Weighted clusters for the spin-1/2 XXZ model in a field on an eight-coordinated hexagonal net, J = (1, 0.2, 0.8), Δ = 3, h = 5

Spins 1/2 sit on an infinite eight-coordinated hexagonal net. Its 3D cell has three sites (A1 to A3), and A1(1,1,0) is A1 shifted by (1,1,0) cells. Each cell's twelve bonds form three symmetry classes:
class 1, J₁ = 1: A1–A1(1,1,0), A2–A2(0,1,0), A3–A3(1,0,0) (making chains)
class 2, J₂ = 0.2: A1–A1(2,1,0), A2–A2(1,2,0), A3–A3(1,−1,0) (making chains)
class 3, J₃ = 0.8: A1–A2, A1–A2(0,−1,0), A1–A3, A1–A3(−1,−1,0), A2–A3(0,0,−1), A2–A3(−1,0,−1) (making a connected net)
H = Σ J (SˣᵢSˣⱼ + SʸᵢSʸⱼ + Δ SᶻᵢSᶻⱼ) − h Σ Sᶻᵢ counts each bond once, with Δ = 3, h = 5 and ħ = 1. Bound the ground-state energy per site, e.

Bounds are rounded outwards (lower ones down, upper ones up). Gaps and percentages come from the printed numbers.

Let t₁, t₂, t₃ be the means of ⟨SˣSˣ + SʸSʸ⟩ over each class, z₁, z₂, z₃ those of ⟨SᶻSᶻ⟩ over each class and m that of ⟨Sᶻ⟩ over the sites. Then e = t₁ + 0.2 t₂ + 1.6 t₃ + 3z₁ + 0.6 z₂ + 4.8 z₃ − 5m. Let each bond take the field (25/28)|J| from each end. One bond splits by its total Sᶻ, with levels −1.25, −0.25, −1/7, 23/14 in class 1; −0.25, −0.05, −1/35, 23/70 in class 2; −1, −0.2, −4/35, 46/35 in class 3. Term by term, e ≥ −1.25 − 0.25 − 2 × 1 = −3.5000.

Any state bounds e from above. These repeat a unit along the given cell vectors, perhaps with commuting or disjoint gates on top, so that interval arithmetic can evaluate them on the infinite lattice.
optimized unit | repeated by | e ≤
21 unentangled spins | (3,2,0) (2,−1,0) (1,0,1) | −1.4190
21 spins with 84 commuting gates exp(−iθSᶻSᶻ), one a bond, in local axes | (3,2,0) (2,−1,0) (1,0,1) | −1.4916
one 16-site and one 5-site cluster | (3,2,0) (2,−1,0) (1,0,1) | −1.4655
one 16-site and one 5-site cluster joined by three 4-site and three 3-site gates | (3,2,0) (2,−1,0) (1,0,1) | −1.4858

For Anderson's cluster bound, spread one cell's total couplings, 3 for t₁, 0.6 for t₂, 4.8 for t₃, 9 for z₁, 1.8 for z₂, 14.4 for z₃ and −15 for m, over the matching terms in a cluster, to make an operator W. Averaged over its symmetry copies, ⟨W⟩ = 3e in the ground state, so e ≥ λ/3 for its lowest eigenvalue λ. The weights can be tuned, and other terms added with weights that cancel over equivalent places, since neither changes that average. These are six of 50 clusters tried with tuned weights, each the best trade-off of bound and simplicity in its size range, except V, picked as a weaker contrast:
I, a class-3 bond with four of its 13 neighbours: A1, A2, A2(0,−1,0), A1(−1,−1,0), A2(−1,−2,0), A3(−1,−1,0)
II, a class-3 bond with six of its 13 neighbours: A1, A2, A2(0,−1,0), A1(−1,−1,0), A2(−1,−2,0), A1(1,1,0), A3, A3(−1,−1,0)
III, a class-3 bond with eight of its 13 neighbours: A1, A2, A2(0,−1,0), A1(0,1,0), A2(0,1,0), A1(−1,−1,0), A2(−1,−2,0), A1(1,1,0), A3, A3(−1,−1,0)
IV, a class-3 bond with nine of its 13 neighbours and one further site: A1, A2, A2(0,−1,0), A1(0,1,0), A2(0,1,0), A1(−1,−1,0), A2(−1,−2,0), A1(1,1,0), A3, A3(−1,−1,0), A2(−1,−1,0), A1(2,1,0)
V, a triangle with six of its 18 neighbours and three further sites: A1, A2, A2(0,−1,0), A3(0,0,−1), A3(−1,−1,−1), A1(0,0,−1), A1(1,1,0), A1(−1,−1,0), A2(1,1,0), A2(−1,−2,0), A2(1,0,0), A2(−1,−1,0)
VI, a square with eight of its 22 neighbours and two further sites: A1, A1(1,1,0), A1(−1,0,0), A1(−2,−1,0), A3, A3(−2,−1,0), A3(−1,0,0), A3(−1,−1,0), A1(0,1,0), A1(−1,−1,0), A2, A2(−1,−1,0), A2(0,1,0), A2(−1,−2,0)

The table has certified lower bounds on e, with the number of free weights in brackets. The gap is from a row's best bound to the best trial state's energy, relative to that energy's magnitude, 1.4916.
cluster | sites | bonds by class | equal weights | tuned weights | added pair terms | added three-site terms | gap | seconds
I | 6 | 2+1+5 | −2.2580 | −1.7880 (15) | −1.7863 (19) | −1.7741 (41) | 19% | 0.2
II | 8 | 3+1+7 | −2.3069 | −1.7006 (23) | −1.6967 (37) | −1.6858 (125) | 13% | 4
III | 10 | 4+1+9 | −2.4115 | −1.6826 (31) | −1.6668 (61) | −1.6532 (197) | 11% | 28
IV | 12 | 5+3+10 | −2.3176 | −1.6674 (41) | −1.6480 (91) | not run | 10% | 23
V | 12 | 5+2+12 | −1.9768 | −1.7777 (20) | −1.7575 (36) | −1.7369 (126) | 16% | 48
VI | 14 | 8+4+14 | −1.9071 | −1.6828 (26) | −1.6445 (62) | not run | 10% | 31
On VI, tuned weights close 54% of the gap from −1.9071 and added pair terms 9.2%. The 10 sites of III beat the 12 of V by 0.0837.

Number the sites of I from 1 to 6. Each row's terms share its weight evenly.
for | terms | equal weight | mean in a ground state of that W | tuned weight
t₁ | 1–4 | 1.5 | −0.332 | 2.69
t₁ | 2–3 | 1.5 | −0.401 | 0.31
t₂ | 2–5 | 0.6 | −0.080 | 0.6
t₃ | 1–2 | 0.96 | −0.070 | 0.89
t₃ | 1–3 | 0.96 | 0.034 | 0.79
t₃ | 1–6 | 0.96 | 0.035 | 1.98
t₃ | 4–5 | 0.96 | −0.099 | 0.25
t₃ | 4–6 | 0.96 | −0.092 | 0.89
z₁ | 1–4 | 4.5 | −0.237 | 3.43
z₁ | 2–3 | 4.5 | −0.239 | 5.57
z₂ | 2–5 | 1.8 | −0.140 | 1.8
z₃ | 1–2 | 2.88 | −0.108 | 6.58
z₃ | 1–3 | 2.88 | 0.100 | 5.41
z₃ | 1–6 | 2.88 | 0.172 | 1.22
z₃ | 4–5 | 2.88 | −0.180 | 0.47
z₃ | 4–6 | 2.88 | −0.175 | 0.72
m | 1 | −2.5 | 0.354 | −5.11
m | 2 | −2.5 | −0.269 | −3.96
m | 3 | −2.5 | 0.291 | −2.42
m | 4 | −2.5 | −0.339 | −1.94
m | 5 | −2.5 | 0.474 | −1.19
m | 6 | −2.5 | 0.490 | −0.38
Equal weights let m be −0.339 on site 4 but 0.490 on the equivalent site 6. Tuning gives these two terms the weights −1.9 and −0.38, and both means become 0.170 in a mixture of the tuned W's lowest states. For total Sᶻ = −1, 0, 1, 2, 3, W's lowest levels are −4.7224, −5.3600, −5.3655, −5.3650, −1.2000, and no other sector goes below the least of them. With these rounded weights, interval Cholesky factorization proves W ≥ −5.3655, so e ≥ −1.7885. The table's −1.7880 comes from a separate certificate, with the weights tuned to seven decimals.

That optimum still tells apart operators that the lattice makes equivalent. Added terms equalize the set below, the best of up to four tried, using one of the four further free weights.
added terms | mean beforehand | weight
Sᶻ₁Sᶻ₅ | 0.134 | 0.075
Sᶻ₂Sᶻ₄ | 0.026 | −0.075
The 22 earlier weights are now 2.725, 0.275, 0.6, 0.753, 0.649, 2.15, 0.327, 0.921, 3.231, 5.769, 1.8, 6.848, 5.705, 0.848, 0.217, 0.782, −5.12, −4, −2.49, −1.896, −1.089, −0.405. With this rounding, W ≥ −5.3602, so e ≥ −1.7868, a gain of 0.0017. The table's −1.7863 comes from a separate certificate, with all 19 free weights tuned to seven decimals.

The best lower bound is the table's entry for VI with added pair terms, whose certificate isn't printed. So −1.6445 ≤ e ≤ −1.4916, which is 0.0726 to 0.2255 below the unentangled state's −1.4190.
uncertified mean | optimum of cluster VI | best trial state | difference × coefficient in e
t₁ | −0.1121 | −0.0644 | 0.0477
t₂ | −0.0377 | −0.0074 | 0.0061
t₃ | −0.0916 | −0.0367 | 0.0878
z₁ | −0.0689 | −0.0784 | −0.0285
z₂ | −0.0355 | −0.0676 | −0.0193
z₃ | −0.0603 | −0.0540 | 0.0302
m | 0.1722 | 0.1663 | 0.0295
The last column adds up to 0.1535, which differs from cluster VI's gap of 0.1529 owing to rounding.

Retuning cluster IV, without added terms, at other values of h gives these bounds, beside some of its uncertified means:
h | e ≥ | m
2 | −1.2118 | 0.11
3 | −1.3439 | 0.15
4 | −1.4990 | 0.16
6 | −1.8478 | 0.19
7 | −2.0431 | 0.21
9 | −2.5479 | 0.30
Used as a trial state at another h, the original ground state has energy e + (−m)(h − 5), which can't be below that row's bound. Since e ≤ −1.4916, h = 9 gives m ≤ (−2.5479 + 1.4916)/(−4) ≤ 0.265 and h = 2 gives m ≥ (−1.2118 + 1.4916)/3 ≥ 0.093.